Relaxation rate of a birth–death process with division

A count n = 0, 1, 2, … rises by one at rate b(n) = 3 + 0.25n (inflow + division) and falls by one at rate d(n) = 0.25n + 0.1n(n − 1) (decay + pairwise competition). Bound the generator's gap Δ, with no cut-off on n.

Bounds are rounded outwards (lower ones down, upper ones up), and the constant B in Hardy's inequality is rounded up. Percentages come from the printed bounds.

For any observable f, the differences f(n+1) − f(n) decay under a tridiagonal matrix whose row n is −d(n), a(n) = b(n) + d(n+1), −b(n+1). Constants drop out, so its lowest level is Δ. A positive trial vector with successive ratios v(n) gives Chen's Barta-type bound Δ ≥ inf κ(n), κ = a(n) − d(n)/v(n−1) − b(n+1)v(n).
With v = 1, κ = 0.2n, and runs 0, 0.2, 0.4, 0.6, 0.8, 1, …. Its least value is at n = 0, and gives no bound.

From π(n+1)/π(n) = b(n)/d(n+1), the equilibrium π runs 0.00066, 0.0079, 0.037, 0.095, 0.16, 0.20, 0.19, 0.14, 0.089, 0.047, 0.021, 0.0086, 0.0030, …, with median 5. Hardy's inequality gives Δ ≥ 1/(4B), where B is the largest product of a tail's probability and the resistance Σ1/(πb) between it and the median. From the unrounded π, the largest on each side are 0.1398 × 4.362 for n ≤ 3 and 0.3121 × 2.367 for n ≥ 7. So Δ ≥ 1/(4 × 0.739) ≥ 0.338.

To force κ ≥ x, take p(n) = b(n+1)v(n) from the pivots p(n) = a(n) − x − b(n)d(n)/p(n−1):
n | b | d | a | p at x = 1.01, rounded down | at 1.03, up
0 | 3 | 0 | 3.25 | 2.24 | 2.22
1 | 3.25 | 0.25 | 3.95 | 2.57 | 2.56
2 | 3.5 | 0.7 | 4.85 | 2.88 | 2.87
3 | 3.75 | 1.35 | 5.95 | 3.18 | 3.16
4 | 4 | 2.2 | 7.25 | 3.47 | 3.44
5 | 4.25 | 3.25 | 8.75 | 3.75 | 3.71
6 | 4.5 | 4.5 | 10.45 | 4.04 | 3.97
7 | 4.75 | 5.95 | 12.35 | 4.34 | 4.21
8 | 5 | 7.6 | 14.45 | 4.68 | 4.4
9 | 5.25 | 9.45 | 16.75 | 5.13 | 4.45
10 | 5.5 | 11.5 | 19.25 | 5.91 | 4.01
11 | 5.75 | 13.75 | 21.95 | – | 1.21
12 | 6 | 16.2 | 24.85 | – | −56.5
As p(10) ≥ b(11), continue with v = 1. Then κ(11 + j) − 1.01 ≥ 0.2j + 1.19 ≥ 0, so Δ ≥ 1.01. The pivot −56.5 shows that a finite block has a level at or below 1.03, so Δ ≤ 1.03.

The same two tests, with x optimized:
pivots kept | tail v | Δ ≥ | Δ ≤ | width over the best upper bound | seconds
2 | 1 | 0.184 | 2.64 | 241% | 0.02
5 | 1 | 0.668 | 1.65 | 96% | 0.02
7 | 1 | 0.887 | 1.29 | 40% | 0.03
10 | 1 | 1.007 | 1.057 | 4.9% | 0.03
12 | 1 | 1.0181 | 1.0252 | 0.70% | 0.03
15 | 1 | 1.01936 | 1.01954 | 0.018% | 0.03
17 | 1 | 1.01939 | 1.01940 | <0.001% | 0.03

So 1.01939 ≤ Δ ≤ 1.01940, a width of under 0.001% of the upper bound. Hardy reaches 33% of that bound. The test function n has ⟨b⟩/Var n ≈ 4.41/4.02, about 1.08 times that bound (uncertified).